From density inequalities to an energy bound: Fm¹³⁺

The fermium ion Fm¹³⁺ has 87 electrons and a fixed nucleus, with H = Σᵢ(−½∇ᵢ² − 100/rᵢ) + W (continuum, nonrelativistic, atomic units), where W sums 1/rᵢⱼ over 3741 pairs. A state with density ρ has kinetic energy T ≥ K∫ρ^(5/3) with K = 2.235 (Lieb–Thirring, with Frank, Hundertmark, Jex and Nam's constant), and ⟨W⟩ ≥ D(ρ) − C∫ρ^(4/3) with C = 1.68 (Lieb–Oxford), where D is the Hartree energy. Use them to bound Fm¹³⁺'s lowest energy E.

Bounds are rounded outwards (lower ones down, upper ones up). Gaps and percentages come from the printed numbers.

The Hartree–Fock determinant [Xe] 4f¹⁴ 5d¹⁰ 5f⁸ 6s ⁸F gives E ≤ −31235. It has T = 31236 against K∫ρ^(5/3) = 23268, and a repulsion 488 below its Hartree energy against the allowance C∫ρ^(4/3) = 1069 (ρ spherically averaged). So Lieb–Thirring gives away 7968, or 26% of T, and Lieb–Oxford 581.

Without W, Lieb–Thirring gives E ≥ −1.471 × 100² × 87^(1/3) ≥ −65181, where the exact shells give −100²(2/2 + 8/8 + 18/18 + 32/32 + 27/50) ≥ −45400. To keep W, use D(ρ) ≥ ∫Vρ − D(σ), which drops D(ρ − σ) ≥ 0. Here σ is a sum of Gaussians of charges q and radii a, with the potential V = Σq erf(r/a)/r. Then E ≥ 87μ − D(σ) + ∫min[Kρ^(5/3) − Cρ^(4/3) − (100/r − V + μ)ρ], minimized over ρ at each point. With (q, a) = (1.9, 0.0085), (10.8, 0.041), (30.7, 0.13), (43, 0.39) and μ = −13, E ≥ −47200. That is still 1800 below the bare shells.

Instead, apply Lieb–Thirring only to a share ε of T, just to tame the concave term, and keep the rest exact. As f(ρ) = εKρ^(5/3) − Cρ^(4/3) ≥ −C²ρ/(4εK), that costs about εT + 87C²/(4εK) = 31236ε + 27.5/ε, which suggests ε ≈ 0.030. The full bound is best at ε = 0.029, which leaves 87 electrons in h = −0.4855∇² − 100/r + V − C²/(0.116K), a shift of about 10.9. Then (q, a) = (1.2, 0.0085), (5, 0.033), (14.3, 0.087), (34, 0.23), (32.2, 0.63) gives D(σ) ≤ 11529.17 (the unrounded sum of self-energies near 67.6, 302, 938, 2005, 657 and cross terms near 199, 222, 200, 69.2, 867, 826, 288, 2231, 817, 1842) and, per electron, the lower bounds 1s² −4503.29, 2s² −803.85, 2p⁶ −779.23, 3s² −220.06, 3p⁶ −208.04, 3d¹⁰ −185.66, 4s² −70.58, 4p⁶ −64.95, 4d¹⁰ −54.47, 4f¹⁴ −39.94, 5s² −29.50, 5p⁶ −27.22, 5d¹⁰ −23.18, 6s² −18.83, 5f⁷ −18.34, so E ≥ −21089.50 − 11529.17 ≥ −32619.

A better line under f is a tangent to its convex envelope g, taken at the local value of σ: f(ρ) ≥ g(σ) + g′(σ)(ρ − σ). For ε = 0.043, g = f above ρ = (C/(2εK))³ = 668, where the determinant has about 23 electrons. Now h = −0.4785∇² − 100/r + V + g′(σ), with (q, a) = (0.15, 0.0044), (1.2, 0.01), (5.2, 0.035), (14.3, 0.089), (33.8, 0.23), (32, 0.62). The tables give its terms at a few radii (adding V's parts as rounded), and then its filled levels beside the unscreened ones.

r | σ | V | g′(σ)
0.01 | 105000 | 15 + 101 + 163 + 181 + 166 + 58 = 684 | 251
0.03 | 14200 | 5 + 40 + 134 + 175 + 165 + 58 = 577 | 39.7
0.1 | 1470 | 1 + 12 + 52 + 127 + 156 + 58 = 406 | −4.76
0.3 | 110 | 0.5 + 4.0 + 17.3 + 47.7 + 105.3 + 54.0 = 228.8 | −7.34
1 | 1.79 | 0.1 + 1.2 + 5.2 + 14.3 + 33.8 + 31.3 = 85.9 | −7.34
3 | under 0.001 | 0.05 + 0.40 + 1.73 + 4.77 + 11.27 + 10.67 = 28.89 | −7.34

subshell | electrons | −100²/(1.914n²) | determinant's orbital energy | level ≥
1s | 2 | −5225 | −4426 | −4342.79
2s | 2 | −1306 | −795 | −782.21
2p | 6 | −1306 | −770 | −760.81
3s | 2 | −581 | −215 | −213.92
3p | 6 | −581 | −203 | −203.12
3d | 10 | −581 | −180 | −182.59
4s | 2 | −327 | −64.1 | −66.39
4p | 6 | −327 | −58.3 | −61.12
4d | 10 | −327 | −47.5 | −51.11
4f | 14 | −327 | −32.5 | −37.03
5s | 2 | −209 | −20.9 | −25.82
5p | 6 | −209 | −18.4 | −23.64
5d | 10 | −209 | −14.0 | −19.72
6s | 2 | −145 | −8.54 | −15.33
5f | 7 | −209 | −8.79 | −14.95

With D(σ) ≤ 11621.05 (the unrounded sum of self-energies near 2.04, 57.4, 308, 917, 1982, 659 and cross terms near 18.6, 25.0, 27.2, 24.9, 8.74, 193, 216, 199, 69.9, 877, 852, 302, 2211, 824, 1846) and ∫[σg′(σ) − g(σ)] ≤ 388.06, E ≥ −20342.33 − 11621.05 − 388.06 ≥ −32352. Other shares, with σ refitted, give:

ε | constant shift: E ≥ | tangent: E ≥ | gain
0.01 | −33810 | −33801 | 9
0.02 | −32754 | −32673 | 81
0.09 | −34100 | −32612 | 1488
0.2 | −38579 | −33566 | 5013

Evaluating each step in the determinant splits the gap (uncertified):

step | constant, ε = 0.029 | tangent, ε = 0.043
Lieb–Oxford | 581 | 581
Lieb–Thirring on εT | 231 | 343
replacing f by a line | 553 | 179
D(ρ − σ) | 2 | 2
the rest (orbital relaxation, mesh and rounding) | 17 | 12

The pointwise, constant and tangent bounds miss the determinant by 51%, 4.4% and 3.6% of its energy. In the last, Lieb–Oxford causes 52% of the gap. The bound −32352 closes 92% of the bare shells' gap. Onsager's smearing, which needs no share of T, gives the best bound, E ≥ −31708. The pointwise, constant and tangent bounds took 0.4, 1 and 6 seconds, but the constant one started from the σ of Onsager's bound, which took 5.